Bounds on the lowest ²T₁u and ⁴T₁g levels of H₆³⁺ (regular octahedron, R = 3 bohr)

Three electrons move in the continuum around fixed nuclei: H(1) and H(2) are the poles of a regular octahedron with every edge R, and H(3), H(4), H(5) and H(6) go round its equator, where R = 3. In atomic units Ĥ = h₁ + h₂ + h₃ + 1/r₁₂ + 1/r₁₃ + 1/r₂₃, with h = −∇²/2 − 1/r_H(1) − 1/r_H(2) − 1/r_H(3) − 1/r_H(4) − 1/r_H(5) − 1/r_H(6). Energies omit the nuclear repulsion, 12·1/3 + 3·1/4.243 ≈ 4.707. The point group is Oh, with H(1) at (0, 2.12, 0) and the others placed by symmetry. In each of the sectors ²T₁u (transforming like z) and ⁴T₁g (transforming like xy(x² − y²)), the levels are E₀ ≤ E₁ ≤ …, with each multiplet counted once. Enclose E₀.

Bounds are rounded outwards (lower ones and ρ down, upper ones up). Percentage gaps come from the printed numbers.

The simplest bound unites the centres. With the hydrogen-like g_A = −∇²/2 − 6/r_A, h = (1/6)g_H(1) + (1/6)g_H(2) + (1/6)g_H(3) + (1/6)g_H(4) + (1/6)g_H(5) + (1/6)g_H(6), so dropping the repulsion and filling each g's shells gives at least −40.5 for doublets (1s² 2s) and −27 for quartets (1s 2s 2p). The states of h below −0.91 are counted by the eigenvalues above 1 of its Birman–Schwinger kernel. Expanding that in 1224 Sturmians, with a bound on the rest, shows that eigenvalue number 24 is at most 0.96, so there are only 23: 3×a₁g + 3×t₁u + 2×eg + t₂g + t₂u + a₂u. Gaussian orbitals |i⟩ approximate those, and t₂g + t₁u more allow for correlation. Bounds on their residuals prove h ≥ Σ eᵢ|i⟩⟨i| − 0.91(1 − P), where P projects on all 29. These are the main ones used below, with their radius about the centre of charge and their e:

orbital | √⟨r²⟩ | e
1a₁g | 1.92 | −2.4279
1t₁u | 2.31 | −2.0448
1eg | 2.55 | −1.7753
2t₁u | 3.5 | −1.1531
3t₁u | 3.8 | −1.1216

Without repulsion a configuration has its bare energy, the sum of its e. Bazley's projection restores part of the repulsion: by Cauchy–Schwarz, 1/r₁₂ is at least the operator that is (Q r₁₂ Q)⁻¹ on a set Q of orbital pairs and 0 elsewhere. One use of it is to split Ĥ into pairs, as half the sum of hᵢ + hⱼ + 2/rᵢⱼ. Each term is then above −3.836 (³T₁u) as a triplet and −4.049 (¹A₁g) as a singlet. That gives (3/4)(−3.836 − 4.049) ≥ −5.914 for doublets, which have on average 3/2 pairs of each kind, and (3/2)(−3.836) ≥ −5.754 for quartets, whose three pairs are all triplets. With the three projected repulsions kept together, a state with an electron outside P is only known to lie above the other two electrons' bound plus that electron's −0.91. That is a ceiling on the bounds, at −4.421 − 0.91 = −5.331 for doublets and −4.144 − 0.91 = −5.054 for quartets. With all pairs in Q, the sectors with the lowest bounds are:

sector | lowest configuration | bare | configurations | E₀ ≥
²T₁u | (1a₁g)² 1t₁u | −2.4279 − 2.4279 − 2.0448 = −6.9006 | 554 | −5.757
²Eg | (1a₁g)² 1eg | −2.4279 − 2.4279 − 1.7753 = −6.6311 | 369 | −5.548
²T₂g | 1a₁g (1t₁u)² | −2.4279 − 2.0448 − 2.0448 = −6.5175 | 521 | −5.468
²A₁g | 1a₁g (1t₁u)² | −2.4279 − 2.0448 − 2.0448 = −6.5175 | 214 | −5.381
²T₁g | 1a₁g (1t₁u)² | −2.4279 − 2.0448 − 2.0448 = −6.5175 | 463 | −5.349
⁴T₁g | 1a₁g (1t₁u)² | −2.4279 − 2.0448 − 2.0448 = −6.5175 | 235 | −5.530
⁴T₁u | 1a₁g 1t₁u 1eg | −2.4279 − 2.0448 − 1.7753 = −6.2480 | 228 | −5.299
⁴T₂u | 1a₁g 1t₁u 1eg | −2.4279 − 2.0448 − 1.7753 = −6.2480 | 225 | −5.269
⁴A₁u | (1t₁u)³ | −2.0448 − 2.0448 − 2.0448 = −6.1344 | 76 | −5.130
⁴A₂g | 1a₁g (1eg)² | −2.4279 − 1.7753 − 1.7753 = −5.9785 | 79 | ceiling

The next bare energies in ²T₁u are 1a₁g 1t₁u 1eg at −6.2480, (1t₁u)³ at −6.1344 and (1a₁g)² 2t₁u at −6.0089. The next bare energies in ⁴T₁g are (1t₁u)² 1eg at −5.8649, 1a₁g 1t₁u 2t₁u at −5.6258 and 1a₁g 1t₁u 3t₁u at −5.5943. With Q limited to pairs of the lowest orbitals (23 s in all), the ceiling and the first two levels' bounds are:

orbitals | ²T₁u ceiling | E₀ ≥ | E₁ ≥ | ⁴T₁g ceiling | E₀ ≥ | E₁ ≥
4 | −5.352 | −5.938 | −5.825 | −5.114 | −5.587 | −5.577
6 | −5.350 | −5.793 | −5.613 | −5.070 | −5.568 | −5.313
7 | −5.337 | −5.783 | −5.580 | −5.063 | −5.561 | −5.306
13 | −5.337 | −5.773 | −5.548 | −5.060 | −5.545 | −5.272
23 | −5.333 | −5.762 | ceiling | −5.056 | −5.536 | ceiling
26 | −5.332 | −5.759 | ceiling | −5.055 | −5.532 | ceiling
29 | −5.331 | −5.757 | ceiling | −5.054 | −5.530 | ceiling

For a normalized ψ of K symmetrized correlated Gaussians, λ = ⟨Ĥ⟩ is an upper bound and r = (Ĥ − λ)ψ is the residual. If λ < ρ ≤ E₁, then (Ĥ − E₀)(Ĥ − ρ) ≥ 0, which gives Temple's E₀ ≥ λ − ‖r‖²/(ρ − λ). Even with half its kinetic energy, h is certified to stay above −3.2. So with T the electrons' kinetic energy and any s > 0, Ĥ + c ≥ (T + s)/2 for c = 9.6 + s/2. Dividing the product by Ĥ + c discounts the residual's short wavelengths, and gives the weighted bound E₀ ≥ λ − μ(ρ + c)/(ρ − λ) for a certified μ ≥ 2⟨r|(T + s)⁻¹|r⟩. Both norms are rounded up far enough to cover the rounding of λ.

²T₁u has ρ = −5.331, s = 2 and c = 10.6:

K | λ | ‖r‖² | μ | Temple's bound | weighted bound | seconds
1 | −5.557 | 0.958 | 0.218 | −9.80 | −10.640 | 0.2
2 | −5.626 | 0.945 | 0.156 | −8.83 | −8.413 | 0.5
4 | −5.698 | 0.752 | 0.0657 | −7.75 | −6.642 | 1.2
8 | −5.721 | 0.480 | 0.0248 | −6.96 | −6.057 | 4.3
16 | −5.730 | 0.320 | 0.0113 | −6.533 | −5.880 | 11
32 | −5.7351 | 0.228 | 0.00390 | −6.300 | −5.7860 | 45
64 | −5.7365 | 0.119 | 0.00111 | −6.030 | −5.7510 | 170

In the last row ρ − λ = 0.4055, so the weighted bound subtracts 0.00111·5.269/0.4055 ≤ 0.0145.

⁴T₁g has ρ = −5.054, s = 2 and c = 10.6:

K | λ | ‖r‖² | μ | Temple's bound | weighted bound | seconds
1 | −5.404 | 1.01 | 0.158 | −8.29 | −7.908 | 0.2
2 | −5.470 | 0.807 | 0.0665 | −7.41 | −6.357 | 0.5
4 | −5.497 | 0.559 | 0.0312 | −6.76 | −5.888 | 1.3
8 | −5.509 | 0.425 | 0.0150 | −6.444 | −5.692 | 3.7
16 | −5.5160 | 0.203 | 0.00416 | −5.956 | −5.5660 | 11
32 | −5.5175 | 0.162 | 0.00132 | −5.868 | −5.5333 | 45
64 | −5.51807 | 0.0802 | 0.000359 | −5.691 | −5.52237 | 160

In the last row ρ − λ = 0.46407, so the weighted bound subtracts 0.000359·5.546/0.46407 ≤ 0.00430.

Here are the lower bounds together. In brackets is each one's gap to the best upper bound, relative to the ionization energy (the ion's ground energy, from a separate trial function, less this level's upper bound: −4.412 + 5.736 = 1.324 for ²T₁u) and the mean electron repulsion (0.948 for ⁴T₁g).

method | ²T₁u | ⁴T₁g
united centres | −40.5 (2626%) | −27 (2266%)
bare | −6.9006 (88%) | −6.5175 (105%)
pairs | −5.914 (13%) | −5.754 (25%)
Bazley, 29 orbitals | −5.757 (1.5%) | −5.530 (1.3%)
Temple | −6.030 (22%) | −5.691 (18%)
weighted | −5.7510 (1.1%) | −5.52237 (0.45%)
E₀ ∈ | [−5.7510, −5.7365] | [−5.52237, −5.51807]

⁴T₁g − ²T₁u is in [0.21413, 0.23293], and the first row whose bound on ⁴T₁g proves that order is "Bazley, 29 orbitals". Adding at least 4.707 for the centres puts ²T₁u above −1.044, at least 0.456 above separated ground-state H + H + H + H⁺ + H⁺ + H⁺ (−1/2 − 1/2 − 1/2 = −1.5). Adding at least 4.707 for the centres puts ⁴T₁g above −0.816, at least 0.684 above separated ground-state H + H + H + H⁺ + H⁺ + H⁺. The lowest doublet is ²T₁u, as the same methods give ²Eg ≥ −5.548, ²T₂g ≥ −5.468, ²A₁g ≥ −5.381 and at least −5.349 in every other sector. The lowest quartet is ⁴T₁g, as the same methods give ⁴T₁u ≥ −5.299, ⁴T₂u ≥ −5.269, ⁴A₁u ≥ −5.130 and at least −5.054 in every other sector. The last trial functions have these means, which are not bounds (Σ runs over the electrons or their pairs, and equivalent centres are averaged):

state | kinetic energy | r₁₂ | Σ1/rᵢⱼ | Σ1/r_H(1)
²T₁u | 1.427 | 3.30 | 1.056 | 1.370
⁴T₁g | 1.722 | 3.50 | 0.948 | 1.365